A particle in a polyomino of 19 squares

· · A B · · ·
· C D E F G ·
· H I J K L M
N O P Q R S ·

A to S are unit squares. Bound the lowest eigenvalue λ of the continuum −∇² in the lettered region, with ψ = 0 on its walls. Where is the coarse lower bound's slack?

Bounds are rounded outwards (lower ones down, upper ones up). Gaps come from the printed bounds.

Enlarging the region lowers λ, so the enclosing 7×4 box gives λ ≥ π²(1/49 + 1/16) ≥ 0.8182. Rounding it into a disc of the same area 19 also lowers it (Faber–Krahn), so λ ≥ 2.4048²π/19 ≥ 0.9562. Along a wall-to-wall chord of length ℓ, the kinetic energy is at least π²/ℓ² per unit probability. Summed over the axis-parallel chords through a point, 1/ℓ² is 1/36 + 1/16 = 13/144 in I, J, P and Q; 1/25 + 1/16 = 41/400 in D and E; 1/36 + 1/9 = 5/36 in H, K, L, O, R and S; 1/25 + 1/9 = 34/225 in C, F and G; 1/16 + 1/4 = 5/16 in A and B; 1/36 + 1 = 37/36 in M and N. So λ ≥ 13π²/144 ≥ 0.8910.

The inscribed 5×3 rectangle CDEFGHIJKLOPQRS gives λ ≤ 34π²/225 ≤ 1.492. A better trial state mixes the normalized ground states of two rectangles, each extended by zero: u₁ on CDEFGHIJKLOPQRS (5×3, level 1.492) and u₂ on ABDEIJPQ (2×4, level 3.085). Where they overlap, (∫uᵢuⱼ, ∫∇uᵢ·∇uⱼ) is (0.657, 0.665) for u₁u₂. These are rounded to the safe side, and ψ = 5u₁ + u₂ has ∫ψ² ≥ 32.57 and ∫|∇ψ|² ≤ 47.035, so λ ≤ 1.445.

Hersch's method gives each shared edge its own number p, and adds p∫ψ² over that edge to the energy on one side and −p∫ψ² on the other, which changes nothing in total. Each square then separates into intervals with these Robin coefficients at their ends (∞ at walls), and λ is at least the lowest square's level. The table gives each interval's two coefficients and its ground state, with rounded constants and coordinates measured within the square, and adds up the exact levels, each rounded down.

square | x ends: ground state | y ends: ground state | level ≥
A | (∞, −0.13): sin(1.48x) | (−1.3, ∞): sinh(0.978(1−y)) | 2.200 − 0.956 = 1.244
B | (0.13, ∞): sin(1.65(1−x)) | (−1.45, ∞): sinh(1.22(1−y)) | 2.720 − 1.478 = 1.242
C | (∞, −1.24): sinh(0.869x) | (−0.22, ∞): sin(1.42(1−y)) | −0.756 + 2.007 = 1.251
D | (1.24, −0.13): cos(0.827x − 0.98) | (−0.23, 1.3): sin(0.750(1−y) + 0.52) | 0.683 + 0.562 = 1.245
E | (0.13, 0.66): cos(0.828x − 0.16) | (−0.27, 1.45): sin(0.748(1−y) + 0.48) | 0.686 + 0.559 = 1.245
F | (−0.66, 0.78): sinh(0.616(1−x) + 1.1) | (−0.39, ∞): sin(1.27(1−y)) | −0.380 + 1.622 = 1.242
G | (−0.78, ∞): sin(0.795(1−x)) | (−0.78, ∞): sin(0.795(1−y)) | 0.631 + 0.631 = 1.262
H | (∞, −0.8): sin(0.759x) | (0.51, 0.22): cos(0.819y − 0.56) | 0.576 + 0.671 = 1.247
I | (0.8, −0.15): cos(0.658x − 0.88) | (0.7, 0.23): cos(0.906y − 0.66) | 0.433 + 0.821 = 1.254
J | (0.15, 0.26): cos(0.627x − 0.23) | (0.69, 0.27): cos(0.925y − 0.64) | 0.393 + 0.855 = 1.248
K | (−0.26, 0.82): sin(0.540(1−x) + 0.58) | (0.66, 0.39): cos(0.975y − 0.59) | 0.291 + 0.951 = 1.242
L | (−0.82, 2.95): sinh(0.412(1−x) + 0.14) | (0.83, 0.78): cos(1.19y − 0.61) | −0.170 + 1.415 = 1.245
M | (−2.95, ∞): sinh(2.93(1−x)) | (∞, ∞): sin(πy) | −8.605 + 9.869 = 1.264
N | (∞, −2.95): sinh(2.93x) | (∞, ∞): sin(πy) | −8.605 + 9.869 = 1.264
O | (2.95, −0.78): sinh(0.276x + 0.094) | (∞, −0.51): sin(1.15y) | −0.077 + 1.333 = 1.256
P | (0.78, −0.17): cos(0.628x − 0.89) | (∞, −0.7): sin(0.921y) | 0.394 + 0.847 = 1.241
Q | (0.17, 0.22): cos(0.614x − 0.27) | (∞, −0.69): sin(0.935y) | 0.377 + 0.874 = 1.251
R | (−0.22, 0.73): cos(0.546x + 0.38) | (∞, −0.66): sin(0.976y) | 0.297 + 0.953 = 1.250
S | (−0.73, ∞): sin(0.876(1−x)) | (∞, −0.83): sin(0.702y) | 0.767 + 0.492 = 1.259

Hence λ ≥ 1.241, set by P. Subdividing tightens this. Each row below uses the optimal p on its grid for the lower bound, and Rayleigh–Ritz with piecewise biquadratic functions for the upper one. Graded parts grow as 1:3:5:… from both ends.

parts per side | numbers p | functions | lower | upper | gap/upper | time
1 | 27 | 55 | 1.248 | 1.310 | 4.7% | 6 ms
2 equal | 130 | 261 | 1.270 | 1.303 | 2.5% | 20 ms
4 equal | 564 | 1129 | 1.284 | 1.300 | 1.2% | 40 ms
8 equal | 2344 | 4689 | 1.2921 | 1.2988 | 0.52% | 0.2 s
8 graded | 2344 | 4689 | 1.2948 | 1.2983 | 0.27% | 0.2 s
16 graded | 9552 | 19105 | 1.29712 | 1.29811 | 0.076% | 1.3 s

The certificate's 1.241 closes 83% of the gap between Faber–Krahn's 0.9562 and the upper bound 1.29811.

With undivided squares, the best p makes all 19 levels equal, and their Lagrange multipliers act as probabilities. On the best trial state the 19 inequalities have a total slack of 1.29811 − 1.248 ≈ 0.050. The shares, uncertified, are:

square | multiplier | trial probability | slack
J | 20.0% | 21.1% | 0.9%
I | 14.6% | 15.2% | 0.7%
K | 12.3% | 12.6% | 0.8%
E | 13.0% | 12.1% | 41.1%
D | 10.1% | 9.3% | 23.0%
Q | 5.4% | 5.8% | <0.1%
F | 4.9% | 4.8% | 6.3%
P | 3.8% | 4.1% | <0.1%
R | 3.5% | 3.7% | 0.1%
H | 3.0% | 2.9% | 0.8%
L | 2.8% | 2.7% | 7.3%
C | 1.4% | 1.3% | 3.4%
B | 1.4% | 1.0% | 5.6%
A | 1.2% | 0.9% | 3.5%
O | 0.9% | 0.9% | 3.8%
G | 0.8% | 0.8% | 0.8%
S | 0.8% | 0.8% | 0.6%
M | 0.1% | <0.1% | 0.8%
N | <0.1% | <0.1% | 0.5%